Onsager's bound for 48 line charges in an anisotropic harmonic trap

48 classical line charges (or point vortices) move in a plane: 40 of kind A (charge q = 1) and 8 of kind B (charge q = 6). A pair at distance r has the energy −qq′ ln r, and the trap gives each particle q(x² + 9y²)/2. Enclose the lowest energy E₀.

Bounds are rounded outwards (lower ones down, upper ones up). Gaps come from the printed bounds.

Onsager's idea is to smear each charge over a disc of radius a. By Newton's theorem that can only lower the repulsions, and it adds the self-energy q²(1/8 − ½ ln a). The result is a charged fluid, whose energy is convex in its density, so it can't lie below the fluid's equilibrium.

The fluid. A uniform ellipse with charge Q = 88 and semi-axes X, Y has the inner field 2Q(x/X, y/Y)/(X + Y). To cancel the trap it needs X(X + Y) = 176 and Y(X + Y) = 176/9. So (X + Y)² = 1760/9, X = 12.5857 and Y = 1.3984. Its energy is Q²[3/8 − ½ ln((X + Y)/2)] = 7744[3/8 − ¼ ln(440/9)] = −4626.169.

Smearing also raises a particle's trap energy by (5/4)qa². The two costs are least at a² = (1/5)q, when the disc has the fluid's density, and then total q²(3/8 − ½ ln a). The table uses the unrounded a.
kind | a | cost each | cost in all
A | 0.4472 | 0.77736 | 31.094
B | 1.0954 | 11.85911 | 94.873
Subtracting 125.967 gives E₀ ≥ −4752.14.

The best of 300 numerical descents gives −4752.14 ≤ E₀ ≤ −4751.12. Smearing adds 16.40 to each of its second moments Σqx², which the table compares with the fluid's.
axis | fluid's edge | farthest particle | fluid's moment | crystal's | smeared crystal's
x | 12.59 | 12.04 | 3485 | 3465 | 3481
y | 1.40 | 1.08 | 43.02 | 26.95 | 43.35

Overlapping discs account for 9.8% of the gap (uncertified, from unrounded values): 31 AA pairs within 0.89, the closest at 0.69 (3.2%); 33 AB pairs within 1.54, the closest at 1.35 (6.4%) and 3 BB pairs within 2.19, the closest at 2.08 (0.2%). The rest is the smeared crystal's energy above the fluid's. Relative to Σq² = 328, the gap is 0.31%. Other shapes, each at its best size, do no better:
smearing | lower bound | gap
hollow rings | −4768.0 | 5.1%
Gaussian clouds | −4758.47 | 2.2%
discs of one radius, 0.863 | −4773.3 | 6.8%